Quantum bond vibrations in a C₂₀H₁₄ skeleton with one six-membered ring and three seven-membered rings

In a Su–Schrieffer–Heeger model without Coulomb terms, 20 π electrons in all, each of spin ½, move on 20 carbon atoms, bonded along 1–2–3–4–5–6–1, 2–15–14–13–12–11–3, 4–7–8–9–10–11, 8–20–19–18–17–16–9. The one-electron matrix h has −t on each of the 23 bonds, and each t is the coordinate of its own untruncated oscillator, with the potential (t − 1)²/κ and the quantum ω. In units of an unstrained bond's hopping, κ = 0.8 and ω = 0.1. Enclose the ground energy E, counted from the free oscillators' zero-point energy.

Bounds are rounded outwards (lower ones down, upper ones up), and both terms of a bond's energy are rounded so as to lower it. The tables' gaps come from the printed numbers.

At t = 1, det(x + h) = x²⁰ − 23x¹⁸ + 221x¹⁶ − 1158x¹⁴ − 6x¹³ + 3621x¹² + 76x¹¹ − 6942x¹⁰ − 366x⁹ + 8053x⁸ + 840x⁷ − 5336x⁶ − 934x⁵ + 1752x⁴ + 438x³ − 186x² − 50x + 1. The occupied Hückel levels are −2.469, −2.136, −1.820, −1.646, −1.427, −1.332, −1.171, −1.050, −0.411, −0.019, which give −26.962. A Lewis structure that doubles 1–6, 2–3, 4–5, 7–8, 9–16, 10–11, 12–13, 14–15, 17–18, 19–20, at t = 1.8, gives E ≤ −10·2.8 = −28.

At any geometry the electrons' energy is at least −tr|X|, with X = h − μ, and tr|X| ≤ tr(A + XA⁻¹X)/2 for every matrix A > 0. That is quadratic in the t's, so H lies above a set of softened harmonic oscillators. For μ = 0 and a diagonal A, each atom adds −A/2. A bond gains −ct², with c the mean of 1/A on its two atoms, and its ground energy is −c/(1 − κc) + (ω/2)(√(1 − κc) − 1).
A = 2.3, as in McClelland's bound, gives E ≥ −20·1.15 − 23(0.6667 + 0.0097) = −38.5572. Better, take A = 2.2 on the 14 atoms with two bonds and 2.6 on the six atoms with three bonds:
nine bonds of type 2–2: c = 5/11, 1 − κc = 7/11, energy −0.7143 − 0.0102
ten bonds of type 2–3: c = 60/143, 1 − κc = 95/143, energy −0.6316 − 0.0093
four bonds of type 3–3: c = 5/13, 1 − κc = 9/13, energy −0.5556 − 0.0084
So E ≥ −(14·2.2 + 6·2.6)/2 − 9·0.7245 − 10·0.6409 − 4·0.564 = −38.3855.

From above, relaxing the bonds to t = 1 + κp, with p the bond order, moves the levels to −3.55, −3.11, −2.72, −2.43, −2.16, −1.93, −1.73, −1.58, −0.73, −0.17, at an elastic cost of 6.718. From the unrounded levels, that determinant gives E ≤ −33.513, and mixing in states with one phonon and one electron–hole pair gives E ≤ −33.600 (40 ms). The unrounded levels' HOMO–LUMO gap goes from 0.334 to 0.754. The tables give upper minus lower bound relative to the upper bound's gain over Hückel, here 6.638. The choice A = |X|, with μ at the Fermi level, makes the inequality exact at one geometry. At the relaxed one its diagonal is 1.94, 2.28, 2.16, 2.29, 1.93, 2.04, 1.80, 2.24, 2.22, 1.83, 2.22, 1.92, 1.95, 1.97, 1.90, 1.84, 1.97, 1.89, 1.97, 1.88. The first two rows are worked above, and the last bound is a separate certificate with a full matrix A.
A | E ≥ | gap
a number | −38.5572 | 75%
by number of bonds | −38.3855 | 72%
|X| with every t ≈ 1.47 | no bound: the oscillators are unstable | undefined
|X| at the relaxed geometry | no bound: the oscillators are unstable | undefined
optimized (40 ms) | −33.960 | 5.4%

The optimized A leaves frequencies of 0.31 to 0.83 times ω. Against the determinant it loses 0.447, 5.0% of that in the potential's minimum and 95.0% in zero-point energy, while the phonon admixture gains 0.087. Uncertified:
bonds | Hückel p | relaxed t | mean t in the lower bound
1–2 | 0.58 | 1.48 | 1.48
1–6 | 0.68 | 1.55 | 1.53
2–3 | 0.54 | 1.47 | 1.45
2–15 | 0.49 | 1.32 | 1.33
3–4 | 0.51 | 1.45 | 1.43
3–11 | 0.45 | 1.29 | 1.32
4–5 | 0.60 | 1.50 | 1.48
4–7 | 0.50 | 1.32 | 1.36
5–6 | 0.66 | 1.52 | 1.52
7–8 | 0.64 | 1.62 | 1.56
8–9 | 0.44 | 1.30 | 1.31
8–20 | 0.50 | 1.31 | 1.35
9–10 | 0.56 | 1.36 | 1.42
9–16 | 0.58 | 1.57 | 1.50
10–11 | 0.62 | 1.60 | 1.53
11–12 | 0.52 | 1.34 | 1.37
12–13 | 0.73 | 1.65 | 1.62
13–14 | 0.56 | 1.35 | 1.38
14–15 | 0.74 | 1.66 | 1.63
16–17 | 0.64 | 1.40 | 1.46
17–18 | 0.66 | 1.63 | 1.56
18–19 | 0.59 | 1.36 | 1.42
19–20 | 0.71 | 1.66 | 1.60

one change | range of relaxed t | E ≥, relaxed A | E ≥, optimized A | E ≤ | gap
ω = 0.03 | as above | unstable | −33.653 | −33.540 | 1.7%
ω = 0.3 | as above | unstable | −34.746 | −33.745 | 15%
ω = 0.5 | as above | unstable | −35.451 | −33.866 | 23%
ω = 1 | as above | unstable | −37.029 | −34.104 | 41%
κ = 0.1 | 1.04 to 1.07 | −27.846 | −27.844 | −27.785 | 7.2%
κ = 0.2 | 1.09 to 1.15 | −28.727 | −28.722 | −28.609 | 6.9%
κ = 0.3 | 1.13 to 1.23 | −29.607 | −29.596 | −29.433 | 6.6%
κ = 1.2 | 1.39 to 2.05 | unstable | −37.483 | −37.027 | 4.5%
κ = 1.5 | 1.45 to 2.34 | unstable | −40.163 | −39.652 | 4.0%